Seven quantum particles joined as a network of 10 bonds: bounds from springs

Seven distinguishable particles of mass 1 move in the three-dimensional continuum at zero total momentum. They are bonded along 12, 16, 17, 23, 25, 34, 36, 45, 47, 56, and H = Σpᵢ²/2mᵢ + Σ_bonds v(r), with ħ = 1. Bound the ground-state energy E for v = ln r and v = r³.

Bounds are rounded outwards (lower ones down, upper ones up), and the constants in their formulas in the safe direction. Percentages come from the printed numbers.

If the kinetic energy is at least Σap², with each p conjugate to its bond, then E is at least the sum of the lowest levels e(a) of ap² + v. The naive split divides each particle's 1/2m equally among its bonds. Any springs kr²/2 on the bonds give a split that wastes nothing: if their ground state has ⟨r²⟩ = (3/2)D on a bond, then a = kD²/2 and p = Σₗ⟨rₗ·r⟩pₗ/⟨r²⟩ (optimized Hall–Post). In the tables D, a and e are rounded down in turn, and sums count each bond of a row. For k = 1 the normal modes' z = ω² solve (z − 3)²(z² − 6z + 7)(z² − 8z + 13) = 0, and are 1.59, 2.27, 3, 3, 4.41, 5.73, so Σω = ΣD ≈ 10.7.
bonds | naive a | D | a
12, 16, 34, 45 | 1/6 + 1/6 = 1/3 | 1.061015 | 0.562876
17, 47 | 1/6 + 1/4 = 5/12 | 1.146053 | 0.656718
23, 25, 36, 56 | 1/6 + 1/6 = 1/3 | 1.047089 | 0.548197

For v = ln r, scaling gives e(a) ≥ 1.04433 + (ln a)/2. The best springs obey k ∝ 1/D, solved by iteration (0.05 s) and rounded.
bond | naive e | e at k = 1 | tuned k | D | a | e
12 (×4) | 0.4950 | 0.75698 | 0.98 | 1.07555 | 0.56683 | 0.76048
17 (×2) | 0.6065 | 0.83407 | 0.86 | 1.22023 | 0.64025 | 0.82138
23 (×4) | 0.4950 | 0.74376 | 1 | 1.05033 | 0.55159 | 0.74685
Summing over bonds gives E ≥ 5.1730 (naive), 7.67110 (k = 1) and 7.67208 (tuned k). Parabolas α + 0.402 kr²/2 that touch v lie above it, so envelope theory gives Σα + (3/2)Σω ≤ −0.2522 + 15.7746 × √0.402, and E ≤ 9.7495. A Gaussian with variances sD has ⟨H⟩ ≤ 3.9437/s + 5 ln s + 4.0912, so E ≤ 7.9047 at s = 0.789. Write it as exp(−ρ²/4s). Any function of this hyperradius ρ sees at most −0.87638∇² + 10 ln ρ − 10.077 in 18 dimensions, the operator that reproduces those terms, so E ≤ 7.8593.
Thus 7.67208 ≤ E ≤ 7.8593. Relative to ⟨T⟩ = 5, the three splits fall short by 54%, 3.8% and 3.7%, and the envelope misses by 38%. Tuning the springs closes under 1% of the gap left at k = 1.

For v = r³, scaling gives e(a) ≥ 3.45056 a^(3/5). The best springs obey k ∝ √D, solved by iteration (0.05 s) and rounded.
bond | naive e | e at k = 1 | tuned k | D | a | e
12 (×4) | 1.784 | 2.44420 | 0.97 | 1.077015 | 0.562581 | 2.44343
17 (×2) | 2.040 | 2.68112 | 1 | 1.149477 | 0.660648 | 2.69073
23 (×4) | 1.784 | 2.40575 | 0.96 | 1.067200 | 0.546679 | 2.40175
Summing over bonds gives E ≥ 18.352 (naive), 24.76204 (k = 1) and 24.76218 (tuned k). Parabolas α + 3 kr²/2 that touch v lie below it, so envelope theory gives Σα + (3/2)Σω ≥ −4.595 + 15.863 × √3, and E ≥ 22.880. A Gaussian with variances sD has ⟨H⟩ ≤ 3.9660/s + 72.420 s^(3/2), so E ≤ 24.846 at s = 0.266. Functions of its hyperradius see at most −0.88134∇² + 0.91096 ρ³ in 18 dimensions, so E ≤ 24.825.
Thus 24.76218 ≤ E ≤ 24.825. Relative to the best upper bound, the three splits fall short by 26%, 0.25% and 0.25%, and the envelope misses by 7.8%. Tuning the springs closes under 1% of the gap left at k = 1.